Lower bounds from smaller clusters, for charges (+5, −1, −2, −2) of masses (1.5, 1.5, 1, 1) in a plane

Four point charges move in a continuous plane, with H = Σ pᵢ²/2mᵢ + Σᵢ<ⱼ qᵢqⱼ/rᵢⱼ and ħ = 1. Particles 1 to 4 have charges +5, −1, −2, −2 and masses 1.5, 1.5, 1, 1. E is the bottom of the spectrum, at zero total momentum, with identical particles symmetric in space. Labels such as 12 name groups of particles. Bound E by splitting H.

Bounds are rounded outwards (lower ones down, upper ones up). Gaps, and percentages of them, come from the printed numbers.

If H is split into pieces, E is at least the sum of their ground energies. An attraction −g/r with kinetic energy νk²/2, where the momentum k is conjugate to the separation, has the ground energy −2g²/ν. An isolated pair has ν = 1/mᵢ + 1/mⱼ:
attracting pairs | g | ν | energy alone
12 | 5 | 4/3 | −37.5
13, 14 | 10 | 5/3 | −120

Drop the repulsions (23, 24, 34) and divide each particle's kinetic energy equally among its attractions. Rounded down, the pairs get ν₁₂ = 8/9; ν₁₃ = ν₁₄ = 11/9, so E ≥ −2[25/(8/9) + 2 × 100/(11/9)] ≥ −383.53. Better, particle 1 gives 0.5 to 13 and 0.5 to 14. Then ν₁₂ = 2/3; ν₁₃ = ν₁₄ = 4/3, and E ≥ −2[25/(2/3) + 2 × 100/(4/3)] = −375.00.

At zero total momentum p₁ can be eliminated, and any combination Σcₙpₙ with cⱼ − cᵢ = 1 (and c₁ = 0) is conjugate to the separation of i and j. A semidefinite program picks
k₁₂ = p₂ + 0.139p₃ + 0.139p₄, ν₁₂ = 1.102
k₁₃ = 0.27p₂ + p₃ + 0.204p₄, ν₁₃ = 1.578
k₁₄ = 0.27p₂ + 0.204p₃ + p₄, ν₁₄ = 1.578
To three decimals, Σνk² is 1.332p₂² + 1.665p₃² + 1.665p₄² + 1.332p₂·p₃ + 1.332p₂·p₄ + 1.33p₃·p₄, and twice the kinetic energy is 1.333p₂² + 1.667p₃² + 1.667p₄² + 1.333p₂·p₃ + 1.333p₂·p₄ + 1.333p₃·p₄. Unrounded, the latter minus the former is positive semidefinite. So E ≥ −2[25/1.102 + 2 × 100/1.578] ≥ −298.86.

A triple can also keep part of a repulsion. Each takes a positive part of the kinetic form, which fixes its three ν (rounded here, with their shares of the isolated values; the rest of each is spent in triples that lack that pair). Its energy is at least inf (hφ)/φ for its Hamiltonian h and any φ > 0 (Barta). Here log φ is a polynomial of 255 terms in compactified distances, and Bernstein expansions verify the infimum. With optimized shares:
123 (and likewise 124): potential −2.5/r₁₂ − 2.9/r₁₃ + 2/r₂₃, with ν₁₂ = 0.6164 (46%), ν₁₃ = 0.5107 (31%), ν₂₃ = 0.4820 (29%). Its pair 13 alone would have −32.94, and the triple is above −36.334.
134: potential −7.1/r₁₃ − 7.1/r₁₄ + 4/r₃₄, with ν₁₃ = 1.149 (69%), ν₁₄ = 1.149 (69%), ν₃₄ = 1.187 (59%). Its pair 13 alone would have −87.75, and the triple is above −127.439.
So E ≥ −2 × 36.334 − 127.439 ≥ −200.11.

From above, 200 correlated Gaussians give E ≤ −196.14, in ball arithmetic. Relative to that energy:
pieces | E ≥ | gap | seconds
pairs, equal shares | −383.53 | 96% | –
pairs, tuned shares | −375.00 | 91% | –
pairs, mixed momenta | −298.86 | 52% | 0.03
triples | −200.11 | 2.0% | 88
Thus −200.11 ≤ E ≤ −196.14, from the row for triples. Triples close 96% of the gap that pairs leave.

The rest is uncertified. The triples' own trial energies add up to −198.74, so up to about 35% of their gap comes from bounding them, and the rest from the splitting. With the repulsions dropped, the best triples would give about −295. In the Gaussian state the repulsion is 26.8 (23, 24) and 47.2 (34), or 72% of the pairs' gap of 102.72. Each triple's mean in that state exceeds its bound. The last column is the loss, relative to |E|, of the best splitting without that triple and its copies.
triple | mean | excess, over all copies | loss without it
123 (×2) | −35.086 | 2.496 | 20%
134 | −125.977 | 1.462 | 28%

The relaxations' optimal ⟨1/r⟩, beside the Gaussian state's:
pairs | coupling | pairs' optimum | triples' optimum | Gaussians
12 | −5 | 18.1 | 9.8 | 8.72
13, 14 | −10 | 25.3 | 21 | 21.1
23, 24 | +2 | dropped | 6.6 | 6.71
34 | +4 | dropped | 11 | 11.8